Relaxation rate of a birth–death process with pairwise autocatalysis

A count n = 0, 1, 2, … rises by one at rate b(n) = 3 + 2n + 0.25n(n − 1) (inflow + division + pairwise autocatalysis) and falls by one at rate d(n) = n(n − 1) + 6 min(n, 1) (pairwise competition + service). Bound the generator's gap Δ, with no cut-off on n.

Bounds are rounded outwards (lower ones down, upper ones up), and the constant B in Hardy's inequality is rounded up. Percentages come from the printed bounds.

For any observable f, the differences f(n+1) − f(n) decay under a tridiagonal matrix whose row n is −d(n), a(n) = b(n) + d(n+1), −b(n+1). Constants drop out, so its lowest level is Δ. A positive trial vector with successive ratios v(n) gives Chen's Barta-type bound Δ ≥ inf κ(n), κ = a(n) − d(n)/v(n−1) − b(n+1)v(n).
With v = 1, κ = 1.5n − 2 for n ≥ 1, and runs 4, −0.5, 1, 2.5, 4, 5.5, …. Its least value is at n = 1, and gives no bound.

From π(n+1)/π(n) = b(n)/d(n+1), the equilibrium π runs 0.45, 0.22, 0.14, 0.087, 0.051, 0.027, 0.014, 0.0064, 0.0028, …, with median 1. Hardy's inequality gives Δ ≥ 1/(4B), where B is the largest product of a tail's probability and the resistance Σ1/(πb) between it and the median. From the unrounded π, the largest on each side are 1/b(0) = 1/3 for n = 0 and 0.1905 × 1.851 for n ≥ 3. So Δ ≥ 1/(4 × 0.353) ≥ 0.708.

To force κ ≥ x, take p(n) = b(n+1)v(n) from the pivots p(n) = a(n) − x − b(n)d(n)/p(n−1):
n | b | d | a | p at x = 2.19, rounded down | at 2.2, up
0 | 3 | 0 | 9 | 6.81 | 6.8
1 | 5 | 6 | 13 | 6.404 | 6.389
2 | 7.5 | 8 | 19.5 | 7.94 | 7.909
3 | 10.5 | 12 | 28.5 | 10.44 | 10.37
4 | 14 | 18 | 40 | 13.67 | 13.5
5 | 18 | 26 | 54 | 17.57 | 17.14
6 | 22.5 | 36 | 70.5 | 22.2 | 21.05
7 | 27.5 | 48 | 89.5 | 27.85 | 24.6
8 | 33 | 62 | 111 | 35.34 | 25.63
9 | 39 | 78 | 135 | 46.73 | 14.12
10 | 45.5 | 96 | 161.5 | – | −150
As p(9) ≥ b(10), continue with v = 1. Then κ(10 + j) − 2.19 ≥ 1.5j + 10.81 ≥ 0, so Δ ≥ 2.19. The pivot −150 shows that a finite block has a level at or below 2.2, so Δ ≤ 2.2.

The same two tests, with x optimized:
pivots kept | tail v | Δ ≥ | Δ ≤ | width over the best upper bound | seconds
2 | 1 | 0.999 | 5.17 | 190% | 0.03
5 | 1 | 1.87 | 2.57 | 32% | 0.03
7 | 1 | 2.138 | 2.281 | 6.5% | 0.03
9 | 1 | 2.1864 | 2.212 | 1.2% | 0.03
11 | 1 | 2.19314 | 2.1969 | 0.17% | 0.03
14 | 1 | 2.19405 | 2.19424 | 0.0087% | 0.03
16 | 1 | 2.19408 | 2.19412 | 0.0018% | 0.03

So 2.19408 ≤ Δ ≤ 2.19412, a width of 0.0018% of the upper bound. Hardy reaches 32% of that bound. The test function n has ⟨b⟩/Var n ≈ 6.29/2.62, about 1.09 times that bound (uncertified).